Zero-point isotope shift between ³¹P¹⁶O and ³¹P¹⁸O

The ²Π state of ³¹P¹⁶O, not rotating and with electron spin ignored, is modelled in cm⁻¹ on the whole line by

H = −7.04805 d²/dx² + V, V = 53200y² + 2000y³ + 2000y⁴ − 1000y⁵, y = 1 − e⁻ˣ < 1.

Here x = 2.1(r − 1.489) for a bond length r in Å, and the reduced mass 10.5479 u gives the kinetic coefficient K = 7.04805. V was fitted to CCSD(T)/def2-TZVPP energies from 1.30 to 1.76 Å (rms error 6 cm⁻¹ about its unrounded minimum) and made to keep a single well outside that range; the rounded numbers define H.

For ³¹P¹⁸O (reduced mass 11.3839 u) V is the same and K = 6.53046. With E(K) the lowest eigenvalue, bound Δ = E(7.04805) − E(6.53046), and the rms spread of r in ³¹P¹⁶O. All claims are about this model, not about experiment.

Bounds, including derived ones and any figure marked "at least", are rounded outwards (lower ones down, upper ones up). Percentages of Δ come from the printed bounds, and ⟨V⟩ is the printed upper bound less the kinetic energy.

Sturm's theorem gives V ≥ 52827(y + 0.00016)² − 0.18, a Morse curve, so at each K used below

E(K) ≥ 1.00016√(52827K) − K/4 − 0.18.

This is 608.34 for ³¹P¹⁶O and 585.63 for ³¹P¹⁸O. The state exp(−px − be⁻ˣ) has kinetic energy Kp/2. For ³¹P¹⁶O, p = 86.53 and b = 87 give 304.93388 and ⟨V⟩ ≈ 305.90081, so E ≤ 610.83469, with energy variance 4.881. For ³¹P¹⁸O, p = 89.83 and b = 90.3 give 293.31561 and ⟨V⟩ ≈ 294.71628, so E ≤ 588.03189, with energy variance 3.665. From V ≥ 52900(y + 0.0005)² − 2, the next levels are at least 1814 and 1747. Temple's inequality subtracts 4.881/1203.2 and 3.665/1159.0, leaving the lower bounds 610.83062 and 588.02872.

Subtracting gives 20.3 ≤ Δ ≤ 25.3 with the Morse bound. But H is linear in K, so E(K) is concave, and the slope Δ/0.51759 lies between those of chords reaching a distance h further out on either side, to fictitious masses. Errors in E are then multiplied by 0.51759/h, while curvature costs more as h grows. With h = 1, the Morse formula gives E(8.04805) ≥ 649.95 and E(5.53046) ≥ 539.03, so

(649.95 − 610.83469)/1 ≤ Δ/0.51759 ≤ (588.03189 − 539.03)/1, or 20.2 ≤ Δ ≤ 25.4.

The table repeats this with three grades of bound on E, each also calculated at the fictitious masses. The last multiplies the trial state by a sextic in y (8 ms per mass), which gives [610.833281, 610.833282] and [588.030801, 588.030802] for the two real ones.

Δ from | Morse | Temple | Temple, 7 functions
subtraction | [20.3, 25.3] | [22.7987, 22.8060] | [22.802479, 22.802481]
h = 3 | [19.8, 27.2] | [20.3, 26.9] | [20.3, 26.9]
h = 1 | [20.2, 25.4] | [21.6, 24.3] | [21.6, 24.3]
h = 0.3 | [17.7, 27.6] | [22.1, 23.6] | [22.1, 23.6]
h = 0.07 | [3, 41] | [22.2, 23.4] | [22.31, 23.32]
h = 0.01 | [−107, 148] | [22.1, 23.5] | [22.36, 23.26]

With the Morse bound, subtraction (22% of Δ) beats the best chords (23%, at h = 1). With Temple's, subtraction (0.032% of Δ) beats the best chords (5.3%, at h = 0.07). With 7 functions, subtraction (8.8×10⁻⁶% of Δ) beats the best chords (3.9%, at h = 0.01). The table's best ends give 22.802479 ≤ Δ ≤ 22.802481 cm⁻¹. The harmonic rule √53200·(√7.04805 − √6.53046) = 22.9129 is too high by at least 0.11; less the Morse term 0.51759/4 it is 22.7835, too low by at least 0.018.

The slope dE/dK is ⟨−d²/dx²⟩. Chords to K = 7.04805 ± 0.007, with 11 functions, put it between 43.216 and 43.2377, so Heisenberg's inequality gives Var x ≥ 1/(4·43.2377). In the other direction, the sum rule Σₙ(Eₙ − E₀)|x₀ₙ|² = 7.04805 gives Var x ≤ 7.04805/(E₁ − E₀). From V ≥ 53000(y + 0.0008)² − 5, E₂ ≥ 3009, and Lehmann's method with 10 functions proves E₁ − E₀ ≥ 1212.11. Dividing by the scale 2.1 Å⁻¹, the rms spread of r in ³¹P¹⁶O lies in [3.620, 3.632] pm. A grid solution has 3.626 pm, with 0.54% of the sum rule beyond n = 1 (both uncertified). The harmonic value 3.61248 pm is too low by at least 0.0075 pm.

Gaps and ratios use the printed bounds unless stated. Intermediate decimals and uncertified values are each rounded from full precision.